H₄³⁺ as a tall trigonal pyramid: a lower bound from the local energy of a combination of Slater functions

An electron moves around these fixed nuclei, with positions (x, y, z) in bohr:
  1: charge 1 at (0, 0, 1.05)
  2: charge 1 at (0.65, 0, −0.35)
  3: charge 1 at (−0.32, 0.56, −0.35)
  4: charge 1 at (−0.32, −0.56, −0.35)
E is the ground-state energy. In atomic units, without the constant repulsion between the nuclei, H = −∇²/2 + V, where V is the sum over the nuclei of −(charge)/(distance from the nucleus). Write Δ for ∇².
A variational calculation with many Gaussians gives E ≈ −3.1243 (computed). The task is to prove a lower bound without a basis set.

Terms that are alike share a coefficient, and are written as sums:
  Σ is over all the nuclei
  Σ_A is over nucleus 1
  Σ_K is over the pairs (2, 3), (2, 4) and (3, 4), 1.1 apart
  Σ_L is over the pairs (1, 2), (1, 3) and (1, 4), 1.5 apart
  Σ_T is over the triple (2, 3, 4)
  Σ_U is over the triples (1, 2, 3), (1, 2, 4) and (1, 3, 4)
Inside a sum, a, b and d are the electron's distances from the first, second and third nucleus. So |∇a| = 1 and Δa = 2/a, and c = ∇a·∇b is the cosine of the angle between the directions to the two nuclei. Also r² = x² + y² + z².

For a positive function P, which may have cusps but no kink across a surface, the local energy of φ = P is
  W = Hφ/φ = V − ΔP/(2P).
For any state ψ, integration by parts gives ⟨ψ|H − W|ψ⟩ = ∫|∇ψ − ψ∇φ/φ|²/2 ≥ 0, so E ≥ inf W (Barta's inequality). If P is a linear combination of fixed functions, W ≥ a given bound is one linear constraint on the coefficients for each point, so the best bound comes from linear programs, and needs no integrals. Only a few constraints are active. Adding a multiple of f to P changes W at the rate ((V − W)f − Δf/2)/P. The sum of these rates, weighted by the active constraints' Lagrange multipliers, is the rate at which the best bound starts to change, so it gives the coefficient's sign. The exception is an f that outgrows P far away, as a negative coefficient would then make P negative. Limits are for ε → 0⁺. Where W diverges, the constraint is that its leading coefficient is not negative, and the rates are those of that coefficient. The rates use the printed coefficients. Multipliers and optimized values are only computed. The multipliers add up to 1, apart from those where W diverges, and negligible ones are left out. “Proved” means that P > 0 and W ≥ the bound were verified for all configurations by interval arithmetic on boxes, with 1/r as a coordinate far away, and with each pole bounded through its coefficient. Proved bounds are rounded down, and the gaps and their percentages come from the bounds and E as printed.

Far away, W tends to −k²/2 if P falls off as exp(−kr), so the bound can only approach E if k ≤ √(−2E) ≈ 2.50. Start with equal orbitals on all the nuclei, P = Σ(exp(−2.2a)). At a nucleus, W has a pole with coefficient 2.2/P minus the charge. For one nucleus of each kind:
  nucleus 1: P ≈ 1.101, coefficient 0.998
  nucleus 2: P ≈ 1.204, coefficient 0.827
No pole is negative, and E ≥ −4.59 is proved, which leaves a gap of 1.5 to the computed E. W is lowest at (0, 0, 0), 0.73 from nuclei 3 and 4, which is constraint (1).

Each new term comes from a scan of simple ones, with exponents and constants sized from the variational calculation. Every candidate in turn is added, with all the coefficients roughly optimized, and is set aside if that fails or makes them very large. One of the rest is picked by how close its bound comes to the computed E, with a penalty for a long formula. The other candidates shown are sampled afterwards, favouring those that gain, but leaving out any that beat it or nearly tie. Pairs of the candidates shown are tried too, though some may be skipped. A pair is kept only if it looks clearly better than those tried that include the term picked and have no tiny coefficient. The search also tries dropping a term that it added earlier. These tries are reported only when they are adopted.

Round 1. About 80 candidates are tried for a term βf, including these:
  f = z² exp(−2.2√(2 + r²))/(2 + r²), Δf = (2/(2 + r²) − 15.4z²/((2 + r²)√(2 + r²)) − 14z²/(2 + r²)² + 4.84r²z²/(2 + r²)² + 11r²z²/((2 + r²)²√(2 + r²)) + 8r²z²/(2 + r²)³) exp(−2.2√(2 + r²)).
  f = Σ_K(ab exp(−2a − 2b)), Δf = Σ_K((2a/b + 2b/a − 8a − 8b + 2c + 8ab − 4ac − 4bc + 8abc) exp(−2a − 2b)).
  f = Σ_L((b − a) exp(−2.2b)), Δf = Σ_L((−2/a + 2/b − 8.8 + 4.4a/b − 4.84a + 4.84b + 4.4c) exp(−2.2b)).
  f = Σ_U(exp(−0.74a − 0.74b − 0.74d)).
  f = Σ_K(ab exp(−1.1a − 1.1b)), Δf = Σ_K((2a/b + 2b/a − 2.2a(2 + c) − 2.2b(2 + c) + 2c + 2.42ab(1 + c)) exp(−1.1a − 1.1b)). It outgrows P far away, so β ≥ 0.
  f = exp(−4√(2 + r²)), Δf = (16r²/(2 + r²) + 4r²/((2 + r²)√(2 + r²)) − 12/√(2 + r²)) exp(−4√(2 + r²)).
With all the coefficients optimized again:
  f | rate at (1) | best β | bound
  z² exp(−2.2√(2 + r²))/(2 + r²) | −0.032 | −6.4 | −4.46
  Σ_K(ab exp(−2a − 2b)) | 0.35 | 3.7 | −3.92
  Σ_L((b − a) exp(−2.2b)) | 2.4 | 0.36 | −4.00
  Σ_U(exp(−0.74a − 0.74b − 0.74d)) | 1.4 | 7.2 | −3.64
  Σ_K(ab exp(−1.1a − 1.1b)) | 0.30 | 1.1 | −4.50
  exp(−4√(2 + r²)) | 0.019 | 170 | −3.69
Keep Σ_U(exp(−0.74a − 0.74b − 0.74d)), so that P = Σ(exp(−2.2a)) + β Σ_U(exp(−0.74a − 0.74b − 0.74d)).
With β = 7, E ≥ −3.64 is proved, which leaves a gap of 0.52.

Round 2. About 80 candidates are tried for a term γf, including these:
  f = Σ_K(exp(−1.1a − 2.2b) + exp(−2.2a − 1.1b)), Δf = Σ_K((−2.2/a − 4.4/b + 1.21(5 + 4c)) exp(−1.1a − 2.2b) + (−4.4/a − 2.2/b + 1.21(5 + 4c)) exp(−2.2a − 1.1b)).
  f = z exp(−2.2√(2 + r²))/(2 + r²), Δf = (−11z/((2 + r²)√(2 + r²)) − 10z/(2 + r²)² + 4.84r²z/(2 + r²)² + 11r²z/((2 + r²)²√(2 + r²)) + 8r²z/(2 + r²)³) exp(−2.2√(2 + r²)).
  f = Σ_T(exp(−0.74a − 0.74b − 0.74d)).
  f = Σ_K(exp(−1.1a − 1.1b)), Δf = Σ_K((−2.2/a − 2.2/b + 2.42(1 + c)) exp(−1.1a − 1.1b)).
With all the coefficients optimized again:
  f | best γ | bound
  Σ_K(exp(−1.1a − 2.2b) + exp(−2.2a − 1.1b)) | 0.59 | −3.60
  z exp(−2.2√(2 + r²))/(2 + r²) | −33 | −3.33
  Σ_T(exp(−0.74a − 0.74b − 0.74d)) | 5.7 | −3.26
  Σ_K(exp(−1.1a − 1.1b)) | 2.7 | −3.24
Keep Σ_K(exp(−1.1a − 1.1b)), so that P = Σ(exp(−2.2a)) + β Σ_U(exp(−0.74a − 0.74b − 0.74d)) + γ Σ_K(exp(−1.1a − 1.1b)).
With γ = 2.7 and β = 3.4, E ≥ −3.244 is proved, which leaves a gap of 0.12.
At the optimum, the active constraints are:
  (1) (−0.5, 0.9, 0.1), 0.59 from nucleus 3: multiplier 0.69
  (2) (0, 0, −1), 0.92 from nuclei 2, 3 and 4: multiplier 0.31

Round 3. About 70 candidates are tried for a term δf, including these:
  f = Σ_K(exp(−2.2b)/(1 + a) + exp(−2.2a)/(1 + b)), Δf = Σ_K((−4.4/(a(1 + b)) + 4.84/(1 + b) − 2/(b(1 + b)²) + 4.4c/(1 + b)² + 2/(1 + b)³) exp(−2.2a) + (−4.4/(b(1 + a)) + 4.84/(1 + a) − 2/(a(1 + a)²) + 4.4c/(1 + a)² + 2/(1 + a)³) exp(−2.2b)).
  f = Σ_K(b exp(−2.2a) + a exp(−2.2b)), Δf = Σ_K((2/b − 4.4b/a + 4.84b − 4.4c) exp(−2.2a) + (2/a − 4.4a/b + 4.84a − 4.4c) exp(−2.2b)). It outgrows P far away, so δ ≥ 0.
  f = Σ_K(exp(−2a − 2b)), Δf = Σ_K((−4/a − 4/b + 8 + 8c) exp(−2a − 2b)).
  f = Σ_A(a² exp(−2.2a)), Δf = Σ_A((6 − 13.2a + 4.84a²) exp(−2.2a)). It outgrows P far away, so δ ≥ 0.
With all the coefficients optimized again:
  f | rates at (1), (2) | weighted sum | best δ | bound
  Σ_K(exp(−2.2b)/(1 + a) + exp(−2.2a)/(1 + b)) | −0.051, −0.11 | −0.069 | −0.59 | −3.205
  Σ_K(b exp(−2.2a) + a exp(−2.2b)) | 0.71, −0.40 | 0.37 | 0.065 | −3.226
  Σ_K(exp(−2a − 2b)) | −0.058, −0.043 | −0.053 | −1.5 | −3.191
  Σ_A(a² exp(−2.2a)) | 0.017, −0.0096 | 0.0088 | no gain (meaning under about 1% of what is left to gain)
Keep Σ_K(exp(−2a − 2b)), so that P = Σ(exp(−2.2a)) + β Σ_U(exp(−0.74a − 0.74b − 0.74d)) + γ Σ_K(exp(−1.1a − 1.1b)) + δ Σ_K(exp(−2a − 2b)).
With δ = −1.4, γ = 3.4 and β = 4, E ≥ −3.193 is proved, which leaves a gap of 0.069.
At the optimum, the active constraints are:
  (1) (−0.3, 0.6, 0.9), 0.69 from nucleus 1: multiplier 0.37
  (2) (0, 0, −0.6), 0.69 from nuclei 3 and 4: multiplier 0.35
  (3) (−0.5, 0.9, −0.2), 0.41 from nucleus 3: multiplier 0.28

Round 4. So far k = 2.2. Try other values in P = Σ(exp(−ka)) + β Σ_U(exp(−ka/3 − kb/3 − kd/3)) + γ Σ_K(exp(−0.5ka − 0.5kb)) + δ Σ_K(exp(−2a − 2b)), with k/3 rounded up to two digits, optimizing the coefficients for each:
  k = 1.7: −3.510
  k = 1.9: −3.345
  k = 2.1: −3.213
  k = 2.2: −3.191
  k = 2.3: −3.231
  k = 2.4: −3.328
So k stays at 2.2.

Round 5. About 70 candidates are tried for a term ηf, including these:
  f = Σ_L(exp(−3a − 3b)), Δf = Σ_L((−6/a − 6/b + 18 + 18c) exp(−3a − 3b)).
  f = Σ_L(exp(−1.1a − 2.2b)), Δf = Σ_L((−2.2/a − 4.4/b + 1.21(5 + 4c)) exp(−1.1a − 2.2b)).
  f = Σ_L(exp(−2.2b)/(1 + a)), Δf = Σ_L((−4.4/(b(1 + a)) + 4.84/(1 + a) − 2/(a(1 + a)²) + 4.4c/(1 + a)² + 2/(1 + a)³) exp(−2.2b)).
  f = Σ_K((a − b)² exp(−1.1a − 1.1b)), Δf = Σ_K((4(a − b)/a − 2.2(a − b)²/a − 4(a − b)/b − 2.2(a − b)²/b + 4(1 − c) + 2.42(1 + c)(a − b)²) exp(−1.1a − 1.1b)).
With all the coefficients optimized again:
  f | rates at (1), (2), (3) | weighted sum | best η | bound
  Σ_L(exp(−3a − 3b)) | −0.0091, −0.0053, −0.0050 | −0.0066 | −1.7 | −3.181
  Σ_L(exp(−1.1a − 2.2b)) | −0.010, −0.049, 0.012 | −0.017 | −0.22 | −3.189
  Σ_L(exp(−2.2b)/(1 + a)) | −0.032, −0.076, 0.075 | −0.017 | −0.16 | −3.189
  Σ_K((a − b)² exp(−1.1a − 1.1b)) | −0.034, −0.44, 0.38 | −0.060 | −0.059 | −3.189
Keep Σ_L(exp(−3a − 3b)), so that P = Σ(exp(−2.2a)) + β Σ_U(exp(−0.74a − 0.74b − 0.74d)) + γ Σ_K(exp(−1.1a − 1.1b)) + δ Σ_K(exp(−2a − 2b)) + η Σ_L(exp(−3a − 3b)).
With η = −1.7, δ = −1.5, γ = 3.47 and β = 3.93, E ≥ −3.181 is proved, which leaves a gap of 0.057.

In all, P = Σ(exp(−2.2a)) + 3.93 Σ_U(exp(−0.74a − 0.74b − 0.74d)) + 3.47 Σ_K(exp(−1.1a − 1.1b)) − 1.5 Σ_K(exp(−2a − 2b)) − 1.7 Σ_L(exp(−3a − 3b))
gives E ≥ −3.181. The gap is 1.8% of the binding energy, −E.